A particle in a convex heptagon

The vertices are A(0, 0), B(5, 0), C(7, 1), D(7, 2), E(3, 6), F(1, 6) and G(0, 5). Bound the lowest eigenvalue λ of the continuum −∇² with hard walls.

Bounds are rounded outwards (lower ones down, upper ones up), and mean energies are rounded up. Gaps and errors come from the printed bounds.

Each side has a linear function d that vanishes on it, and a point's distance from it is d/|∇d|.

side | function | length | value at (3, 3) | length/distance
AB | d₁ = y | 5 | 3 | 5/3
BC | d₂ = 2y + 5 − x | √5 | 8 | 5/8
CD | d₃ = 7 − x | 1 | 4 | 1/4
DE | d₄ = 9 − x − y | 4√2 | 3 | 8/3
EF | d₅ = 6 − y | 2 | 3 | 2/3
FG | d₆ = x + 5 − y | √2 | 5 | 2/5
GA | d₇ = x | 5 | 3 | 5/3

The area is S = 32.5, the perimeter P = 22.3071, and the last column adds up to Q = 7.9417. As d₁ + d₄ + d₇ = 9, the inradius is R ≤ 9/(1 + √2 + 1) ≤ 2.637. With j = 2.4048255… the first zero of J₀, the classical inequalities for convex regions give:

name | inequality | bound
Hersch | λ ≥ (π/2R)² | 0.3548
Makai | λ ≥ (πP/4S)² | 0.2906
Faber–Krahn | λ ≥ πj²/S | 0.5590
Pólya–Szegő | λ ≤ j²Q/2S | 0.7066
Pólya | λ ≤ (πP/2S)² | 1.163

Next, |∇ψ|² = (∂yψ)² + (∂xψ)². The longest chords in these directions are 6×(0, 1) (between F and (1, 0)) and 7×(1, 0) (between D and (0, 2)). On a chord t×v, the squared derivative along v costs at least π²/t², so λ ≥ π²(1/36 + 1/49) ≥ 0.4755.

Barta's bound is the infimum of −∇²φ/φ for a positive φ. With φ = d₁ d₃^0.5 d₄^0.6 d₅^0.5 d₇ that ratio is

0.25/d₃² + 0.48/d₄² + 0.25/d₅² + 1.2/(d₁d₄) + 1/(d₁d₅) − 0.6/(d₃d₄) + 1/(d₃d₇) − 0.6/(d₄d₅) + 1.2/(d₄d₇).

Exact Bernstein coefficients on 18 triangles show it to be at least 0.427. At (2.6, 2.6), where d = (2.6, 7.6, 4.4, 3.8, 3.4, 5, 2.6), it is 0.4289. This bound is below Faber–Krahn's.

Crouzeix–Raviart elements prove λ₂ ≥ 1.34, so Temple's bound is mean − variance/(1.34 − mean). The trial states are d₁d₂d₃d₄d₅d₆d₇ times a polynomial. The mean energy and variance below belong to the polynomial that is best for Temple, and Rayleigh's upper bound has its own.

degree | terms | mean | variance | Temple | Rayleigh | gap/Rayleigh | time
0 | 1 | 0.6832 | 0.13015 | 0.4850 | 0.6832 | 29% | 8 ms
1 | 3 | 0.6699 | 0.1215 | 0.4885 | 0.6591 | 26% | 10 ms
2 | 6 | 0.6598 | 0.1049 | 0.5055 | 0.6402 | 21% | 10 ms
4 | 15 | 0.6698 | 0.08184 | 0.5476 | 0.6340 | 14% | 20 ms
6 | 28 | 0.6614 | 0.06504 | 0.5655 | 0.6322 | 11% | 40 ms
8 | 45 | 0.65535 | 0.05352 | 0.5771 | 0.63153 | 8.6% | 60 ms

Lehmann–Goerisch with 791 quintic finite-element functions gives 0.6310507 ≤ λ ≤ 0.6310515. Measured from the latter, Temple's error at degree 8 is about 110 times Rayleigh's. At B, with 153.4°, ψ grows as r^1.17, but these polynomials as r².